Bounds on the addition energy of an 11-site piece of the triangular lattice in the Hubbard model

The sites, with one orbital each, lie on a triangular grid:

   1   2
 3       4   5   6
   7   8       9
10  11

The 14 nearest-neighbour bonds are 1–2, 4–5–6, 7–8, 10–11, 1–3, 2–4, 3–7, 4–8, 5–9, 6–9, 7–10, 7–11 and 8–11. The Hamiltonian is H = −t Σ hᵢⱼ + U Σ nᵢ↑nᵢ↓, where hᵢⱼ = Σσ (c†ᵢσ cⱼσ + h.c.) hops along a bond. Here t = 1 and U = 3, so energies are in units of t.

E(N) is the lowest energy of this finite lattice model with N electrons and any spin. We bound Δ = E(11) + E(9) − 2E(10).

Bounds are rounded outwards (lower ones down, upper ones up). Differences and percentages come from the printed numbers.

The one-electron levels are −2.8299, −2.2131, −1.5178, −1.0327, −0.0903, 0.4518, 1 (twice), 1.3908, 1.6047 and 2.2365, so 10 free electrons close a shell below a gap of 0.5421. Site by site, the frontier orbitals are (0.13, 0.44, −0.43, −0.09, −0.04, 0.04, −0.17, −0.41, 0.04, 0.59, 0.22) at −0.0903 and (0.28, 0.14, −0.27, −0.35, −0.38, 0.26, −0.16, 0.39, 0.26, −0.38, 0.33) at 0.4518.

energy | N = 9 | N = 10 | N = 11 | second difference
free electrons | −15.2773 | −15.3676 | −14.9158 | 0.5421
least interaction energy | 0 | 0 | 0 | 0
best determinant found (upper bounds) | −10.078 | −8.620 | −7.070 | 0.092
Lanczos vector (upper bounds) | −11.091 | −9.828 | −8.167 | 0.398

The Lanczos vectors have spins 1/2, 0 and 1/2. To prove Δ > 0, lower bounds on E(9) and E(11) must add up to more than 2×(−9.828) = −19.656. For each N we minimize ⟨H⟩ over moments for which ⟨A†B⟩ is a positive semidefinite matrix and ⟨A†(Σnᵢ − N)⟩ = 0, averaging over the symmetry (6↔9), and verify the dual solution in interval arithmetic. For N = 9 and 11 every multiplet has a member with total Sᶻ = ½, so that is fixed too. Rung 0 draws A and B from 1, cᵢσ, nᵢ, nᵢ↑nᵢ↓, cᵢ↑cᵢ↓ and the spins Sᵢ, and each later rung adds a family, all together with adjoints, spin-rotated images and i ↔ j.

rung | added | most moments | seconds | E(9) ≥ | E(10) ≥ | E(11) ≥ | Δ ≥ | Δ ≤
0 | – | 625 | 0.6 | −15.277 | −15.218 | −14.360 | −9.981 | 11.178
1 | nᵢ↓cᵢ↑ on the 11 sites | 899 | 1.3 | −11.757 | −10.864 | −9.421 | −1.522 | 2.470
2 | Sᶻᵢcⱼ↑ + S⁻ᵢcⱼ↓ on the 14 bonds | 2289 | 14 | −11.349 | −10.234 | −8.612 | −0.305 | 1.210
3 | c†ⱼ↓cᵢ↑cᵢ↓ on the 14 bonds | 4490 | 74 | −11.319 | −10.194 | −8.560 | −0.223 | 1.130

No rung decides the sign of Δ, which the trial states put at 0.398. The last brackets on the three energies are 0.228, 0.366 and 0.393 wide, which makes that on Δ 1.353 wide, or 340% of the trial states' |Δ|.

Rung 2 gives these bounds when it is told less about the sector.

rung 2 with | E(9) ≥ | E(10) ≥ | E(11) ≥ | Δ ≥ | Δ ≤
no condition on Sᶻ | −11.402 | −10.234 | −8.662 | −0.408 | 1.210
only ⟨Σnᵢ⟩ = N | −11.402 | −10.234 | −8.662 | −0.408 | 1.210

These are some of the last rung's uncertified moments, with the symmetry-averaged trial states' in brackets.

moment | N = 9 | N = 10 | N = 11
⟨n₁⟩ | 0.918 (0.926) | 0.983 (0.995) | 1.029 (1.031)
⟨n₂⟩ | 0.910 (0.914) | 0.996 (1.012) | 1.039 (1.047)
⟨n₃⟩ | 0.928 (0.937) | 1.014 (1.052) | 1.077 (1.106)
⟨n₄⟩ | 0.931 (0.945) | 0.996 (1.003) | 1.055 (1.064)
⟨n₅⟩ | 0.722 (0.709) | 0.798 (0.744) | 0.982 (1.017)
⟨n₆⟩ | 0.713 (0.710) | 0.787 (0.744) | 0.943 (0.906)
⟨n₇⟩ | 0.748 (0.741) | 0.874 (0.912) | 0.965 (0.978)
Σ⟨nᵢ↑nᵢ↓⟩ | 0.902 (0.997) | 1.156 (1.328) | 1.452 (1.596)

Around other electron numbers, rung 2 gives:

N | E(N) ≥ | E(N) ≤ | Δ ≥ | trial Δ | Δ ≤
6 | −11.490 | −11.303 | – | – | –
7 | −11.921 | −11.744 | −0.008 | 0.394 | 0.748
8 | −12.006 | −11.791 | 0.312 | 0.747 | 1.177
9 | −11.349 | −11.091 | −0.058 | 0.563 | 1.079
10 | −10.234 | −9.828 | −0.305 | 0.398 | 1.210
11 | −8.612 | −8.167 | −0.466 | 0.460 | 1.350
12 | −6.566 | −6.046 | −0.515 | 0.372 | 1.412
13 | −3.995 | −3.553 | −0.585 | 0.322 | 1.206
14 | −1.125 | −0.738 | – | – | –